Temple and Schur bounds for Cr₂Ni₂ as a triangle with a dangling site

Sites 1, 2 are Cr³⁺ (s = 3/2); sites 3, 4 are Ni²⁺ (s = 1). H = Σ J Sᵢ·Sⱼ over 4 bonds (model values, cm⁻¹):
J = 16 on 1–3, 2–3
J = 12 on 1–2
J = −6 on 3–4
Bound E(S), the lowest energy of total spin S, and find the ground state's spin.

Bounds are rounded outwards (lower ones down, upper ones up), and the terms of Schur's sum are rounded up. Errors and differences come from the printed numbers.

With S(…) summing spins, H is H₀ = 12 S₁·S₂ + 16 S(1,2)·S₃ plus V = −6 S₃·S₄. If S(1,2) and S(1,2,3) have spins a and b, H₀ has Kambe's levels ε = −2 a(a+1) + 8 b(b+1) − 61. Also −6 S₃·S₄ ≥ −6×1×1 = −6.

By Weyl, a sector's nth level is at least its nth ε − 6; ρ is this bound for n = 2. Its first Kambe state has ⟨H⟩ = η ≥ E, where each bond of V adds J × projection factors × the dot product of the groups it joins. V's squared elements w to other states follow from 6j symbols, and only nonzero ones are listed. Temple gives E ≥ η − Σw/(ρ − η) if η < ρ. The Schur complement gives E ≥ L if L < ρ and Σ w/(ε − 6 − L) ≤ η − L.

S = 1, 7 multiplets: (a, b) = (1, 0) at ε = −65, (2, 1) at −57, (1, 1) at −49, (0, 1) at −45, …
  η = −65 + 0 = −65, and ρ = −63.
  To (1, 1) at −49: w = 6²×4/3 = 48
  Temple: E ≥ −65 − 48/2 ≥ −89.00, worse than Weyl's −71.
  Schur: L = −68.55 works, as 48/13.55 ≤ 3.543 ≤ 3.55.

S = 0, 3 multiplets: (a, b) = (2, 1) at ε = −57, (1, 1) at −49, (0, 1) at −45.
  η = −57 − 6×(−1/2)×(−2) = −63, and ρ = −55.
  Every w vanishes, so E = η.

S = 2, 8 multiplets: (a, b) = (2, 1) at ε = −57, (1, 1) at −49, (0, 1) at −45, (3, 2) at −37, …
  η = −57 − 6×(−1/2) = −54, and ρ = −55.
  To (2, 2) at −25: w = 6²×27/20 = 48.6
  Temple fails, as η ≥ ρ.
  Schur: L = −55.95 works, as 48.6/24.95 ≤ 1.948 ≤ 1.95.

Diagonalization certifies −67.2826 ≤ E(1) ≤ −67.2825. Errors from that upper end, relative to η − E ≈ −65 + 67.2825 = 2.2825, with Schur and Ritz keeping the lowest Kambe states exactly:
  Weyl: ≥ −71 (163%)
  Temple: ≥ −89.00 (951%)
  1 to 2 states: ≥ −68.55 (56%), ≤ −65 (100%)
  3 to 6 states: ≥ −67.2910 (0.37%), ≤ −67.257 (1.1%)
Second-order perturbation theory, −65 − 48/16 ≈ −68.00, is too low by 31% of η − E.

For other spins Weyl gives E(3) ≥ −43 from (3, 2), E(4) ≥ 5 from (3, 3), E(5) ≥ 69 from (3, 4). So S = 1 is lowest, by between −63 + 67.2825 = 4.2825 and −63 + 67.2826 = 4.2826 cm⁻¹.